Certified bond orders and spin densities of a C₁₁H₁₁ radical with one heptagon in the extended Hubbard model

The molecule is C₁₁H₁₁, with the SMILES [CH2]C(=C)C=C1C=CC=CC=C1. Its 11 carbons, numbered in that order, have one π orbital each, and the 11 bonds are 1–2–3, 4–5–…–11, 2–4 and 5–11. The Hamiltonian is H = −t Σ hᵢⱼ + U Σ nᵢ↑nᵢ↓ + V Σ (nᵢ − 1)(nⱼ − 1), where hᵢⱼ = Σσ (c†ᵢσ cⱼσ + h.c.) hops along a bond. Here t = 1, U = 4 and V = 1.5 on the bonds, so energies are in units of t.

Consider the lowest state of this finite lattice model with 11 π electrons and total spin S = Sᶻ = 1/2, or the equal mixture if there are several. We bound its expectation values of 12 local operators X, such as h₆₇, Sᶻ₁, n₁↑n₁↓ and S₆·S₇. A bond's order is ⟨hᵢⱼ⟩/2.

Bounds are rounded outwards (lower ones down, upper ones up, after a tiny safety margin that can shift even round values). Ratios and percentages come from the printed numbers.

The Hückel levels are −2.165, −1.762, −1.300, −1.247, −0.174, 0, 0.445, 0.685, 1.610, 1.802 and 2.104, so 11 free electrons leave an open shell, with one in the orbital at 0. Atom by atom, the frontier orbital is (0.71, 0, −0.71, 0, 0, 0, 0, 0, 0, 0, 0) at 0. A Lanczos vector of spin 1/2 over 213,444 determinants shows that the lowest doublet has ⟨H⟩ ≤ −7.7686, against −6.6604 for the best determinant found, a correlation energy of 1.1082. So that doublet's ⟨X⟩ lies between the least and greatest values over all moments that obey its ceiling on ⟨H⟩, make ⟨A†B⟩ a positive semidefinite matrix, and have ⟨A†Z⟩ = 0 for Z = Σnᵢ − 11 and the total Sᶻ − 1/2 and S⁺. They are also invariant under the four permutations of the atoms that preserve H. A and B run over 1, cᵢσ, nᵢ, nᵢ↑nᵢ↓, cᵢ↑cᵢ↓ and the spins Sᵢ and the families below, together with adjoints, spin-rotated images and i ↔ j.

level | added | moments | ⟨H⟩ ≥ | room under the ceiling | room/correlation energy | seconds for all X
1 | nᵢ↓cᵢ↑ on the 11 atoms | 533 | −10.7785 | 3.0099 | 272% | 11
2 | c†ᵢσ cⱼσ′ and cᵢσ cⱼσ′ on the 11 bonds | 1367 | −8.7651 | 0.9965 | 90% | 95
3 | Sᶻᵢcⱼ↑ + S⁻ᵢcⱼ↓ on the 11 bonds | 1867 | −8.4869 | 0.7183 | 65% | 150
4 | stationarity conditions, ⟨[H, A†B]⟩ = 0, true of any eigenstate, for A and B of the form cᵢ↑ or nᵢ↓cᵢ↑ | 2053 | −8.4853 | 0.7167 | 65% | 250

Each end of each interval on ⟨X⟩ has its own verified certificate.

X | free electrons | level 1 | level 2 | level 3 | level 4 | symmetry-averaged trial state
h₁₂ | 1.256 | [−0.65, 1.42] | [0.13, 1.42] | [0.279, 1.404] | [0.297, 1.391] | 1.119
h₂₄ | 0.894 | [−1.44, 2.01] | [−0.41, 1.90] | [−0.223, 1.814] | [−0.212, 1.804] | 0.716
h₄₅ | 1.343 | [−1.48, 2.01] | [−0.25, 1.91] | [−0.023, 1.872] | [−0.015, 1.868] | 1.365
h₅₆ | 0.950 | [−0.73, 1.42] | [0.18, 1.39] | [0.232, 1.354] | [0.237, 1.353] | 0.710
h₆₇ | 1.499 | [−0.65, 2.01] | [0.37, 1.88] | [0.504, 1.842] | [0.506, 1.841] | 1.464
h₆₇ − h₅₆ | 0.549 | [−1.94, 2.42] | [−0.81, 1.49] | [−0.670, 1.438] | [−0.669, 1.434] | 0.754
Sᶻ₁ | 0.250 | [−0.26, 0.36] | [−0.23, 0.36] | [−0.224, 0.351] | [−0.219, 0.342] | 0.301
Sᶻ₂ | 0.000 | [−0.26, 0.51] | [−0.24, 0.40] | [−0.223, 0.360] | [−0.201, 0.300] | −0.090
n₁↑n₁↓ | 0.220 | [−0.01, 0.79] | [−0.01, 0.40] | [−0.001, 0.348] | [0.002, 0.300] | 0.085
n₅↑n₅↓ | 0.234 | [−0.01, 0.96] | [−0.01, 0.68] | [−0.001, 0.613] | [0.007, 0.512] | 0.180
S₅·S₆ | −0.085 | [−0.74, 0.74] | [−0.54, 0.19] | [−0.435, 0.132] | [−0.434, 0.132] | −0.100
S₆·S₇ | −0.211 | [−0.74, 0.74] | [−0.64, 0.11] | [−0.604, 0.053] | [−0.604, 0.053] | −0.411

No level proves that bond 6–7 has a higher order than 5–6, that the interaction lowers ⟨n₁↑n₁↓⟩, that the interaction lowers ⟨S₆·S₇⟩ or that the spin density on atom 2 is negative, as in the trial state. Subtracting level 4's intervals of h₆₇ and h₅₆ would give [−0.847, 1.604], 1.17 times as wide as bounding the difference itself. Stationarity narrows the intervals by 0% for S₆·S₇ up to 18% for n₅↑n₅↓.

A worse trial state raises the ceiling. At level 3 the interval for h₅₆ then grows like this:

ceiling raised by | room | interval | width/√room
0 | 0.7183 | [0.232, 1.354] | 1.3
0.7 | 1.4183 | [−0.126, 1.411] | 1.3
2 | 2.7183 | [−0.645, 1.415] | 1.2
10 | 10.7183 | [−1.415, 1.415] | 0.86

From the first row to the third, the width goes as the room to the power 0.46, near the ½ expected if the least energy at fixed ⟨X⟩ is quadratic in ⟨X⟩.